Magnetization steps of spins 1 on a polyhedron of 16 triangles and 6 quadrilaterals

All 16 sites have spin s = 1. H = Σ J Sᵢ·Sⱼ over 36 bonds:
J = 1 on the path 1–2–…–16, 1–4, 1–7, 2–5, 2–7, 2–8, 3–5, 4–6, 4–7, 5–8, 5–16, 6–15, 7–10, 9–11, 9–12, 9–13, 9–16, 10–15, 11–14, 11–15, 13–15, 13–16
Bound the lowest energy E(S) of each total spin. With M the total Sᶻ, which M are provably the ground state's in H − hM?

Bounds on E(S) are rounded outwards (lower ones down, upper ones up), and the largest ε is rounded up. Gaps, steps and percentages come from the printed numbers.

The polarized state has E(16) = 36×1 = 36. A magnon Σ uᵢS⁻ᵢ lowers this by ε if εuᵢ = Σⱼ J sⱼ(uᵢ − uⱼ). Here Σⱼ J sⱼ is 3 on {1,3,12,14}, 5 on {2,4,11,13}, 6 on {5,7,9,15} and 4 on {6,8,10,16}, which leads to ε(ε − 6)(ε² − 8ε + 14)²(ε² − 10ε + 22)²(ε³ − 12ε² + 36ε − 20)(ε³ − 18ε² + 100ε − 164) = 0. The largest ε is the top root of ε³ − 18ε² + 100ε − 164, just under 8.5341. With each spin split into 2s spins 1/2, magnons are bosons whose hard cores and SᶻSᶻ repulsion (J > 0) only raise the energy, so E(16 − k) ≥ 36 − 8.5341k, and ε is the saturation field.

For S = 8, split H − 5.4M into solvable pieces and their symmetry images, whose minima add up to a lower bound. S(A) sums the spins on the sites A, and a ⊗ b → c gives the sizes of two spins and of their sum. M′ is a piece's own M:
  0.6 S₂·S(1,3) − 1.8M′ is least at 1 ⊗ 2 → 2: 0.6×(−1) − 1.8×2 = −4.2; likewise S₄·S(1,3), S₁₁·S(12,14) and S₁₃·S(12,14)
  0.1 S₅·S(3,16) − 0.2M′ is least at 1 ⊗ 2 → 1: 0.1×(−3) − 0.2×1 = −0.5; likewise S₇·S(1,10), S₉·S(8,12) and S₁₅·S(6,14)
  0.4 S₅·S(6,16) − 0.8M′ is least at 1 ⊗ 2 → 1: 0.4×(−3) − 0.8×1 = −2 [8 images]
  0.1 S₅·S(2,3,4,6,8,16) is least at 1 ⊗ 6 → 5: 0.1×(−7) = −0.7 [4 images]
  0.2 S(1,2,7)² − 0.8M′ is least at spin 1: 0.2×2 − 0.8×1 = −0.4 [8 images]
  0.25 S(2,5,8)² − M′ is least at spin 1: 0.25×2 − 1×1 = −0.5 [8 images]
Bonds in several pieces get their full J: 0.6 + 0.4 = 1 on 1–2; 2×0.4 + 2×0.1 = 1 on 1–7, 5–16; 0.5 + 0.4 + 0.1 = 1 on 2–5, 5–6; 2×0.5 = 1 on 2–8 (and bonds equivalent by symmetry). The pieces' fields total 2×1.8 + 2×0.8 + 0.2 = 5.4 on 1, 3, 12, 14; 1.8 + 2×1 + 2×0.8 = 5.4 on 2, 4, 11, 13; 2×1 + 4×0.8 + 0.2 = 5.4 on 5…10, 15, 16. Subtract the squares' s(s+1) terms, 21.6. The sum is −4×4.2 − 4×0.5 − 8×2 − 4×0.7 − 8×0.4 − 8×0.5 − 21.6 = −66.4, so at M = S, E(S) ≥ −66.4 + 5.4S.

A moment bound minimizes ⟨H⟩ requiring only ⟨O†O⟩ ≥ 0 for spin polynomials O of a given degree, and that S² acts as S(S+1) in the moments used. From degree 2 it also uses two facts about a sector's lowest state: ⟨[H, Sᵢ·Sⱼ×Sₖ]⟩ = 0, and ⟨[O, [H, O]]⟩ ≥ 0 for O = Σ c Sᵢ·Sⱼ. At S = 8 the sizes are 26 (<0.1 s) and 1112 (4 s) moments. Certified bounds on E(S), with the pieces retuned for each S:
S | multiplets | magnons ≥ | pieces ≥ | degree 1 ≥ | degree 2 ≥ | trial ≤
15 | 15 | 27.465 | 27.093 | 2.120 | 27.260 | 27.466
14 | 120 | 18.931 | 18.187 | −5.163 | 19.169 | 19.473
13 | 664 | 10.397 | 9.461 | −11.834 | 11.705 | 12.072
12 | 2820 | 1.863 | 0.941 | −17.880 | 4.857 | 5.257
11 | 9708 | −6.671 | −5.667 | −23.252 | −1.383 | −0.971
10 | 28,000 | −15.205 | −11.667 | −27.842 | −7.016 | −6.622
9 | 69,120 | −23.739 | −17.539 | −31.746 | −12.040 | −11.691
8 | 148,122 | −32.273 | −23.200 | −35.087 | −16.403 | −16.186
7 | 278,070 | −40.807 | −27.834 | −37.920 | −19.918 | −19.326
6 | 459,576 | −49.341 | −31.334 | −40.223 | −22.831 | −22.404
5 | 669,240 | −57.876 | −34.650 | −41.981 | −25.190 | −24.465
4 | 854,880 | −66.410 | −37.667 | −43.194 | −27.000 | −26.491
3 | 945,504 | −74.944 | −40.000 | −43.860 | −28.261 | −27.515
2 | 877,320 | −83.478 | −41.000 | −43.979 | −28.976 | −28.443
1 | 625,992 | −92.012 | −41.500 | −43.557 | −29.151 | −28.447
0 | 227,475 | −100.546 | −42.000 | −42.230 | −28.756 | −28.301

Relative to the spectrum's width, about 36 + 28.447 = 64.447, the worst gaps to the trial energies are 112% for magnons (at S = 0), 21% for pieces (at S = 0), 39% for degree 1 (at S = 15) and 1.2% for degree 2 (at S = 3).

M = S is lowest wherever its trial energy − hS is below the lower bound − hS′ of every other spin S′. That proves these steps below saturation:
  M = 8 between h = −16.186 + 19.918 = 3.732 and −12.04 + 16.186 = 4.146
  M = 14 between h = 19.473 − 11.705 = 7.768 and 27.465 − 19.473 = 7.992
  M = 15 between h = 27.466 − 19.169 = 8.297 and 36 − 27.466 = 8.534
The widest of these, at 1/2 of the full M, spans 4.9% of the saturation field. The table leaves M = 0, 1, 2, 3, 4, 5, 6, 7, 9, 10, 11, 12 and 13 undecided.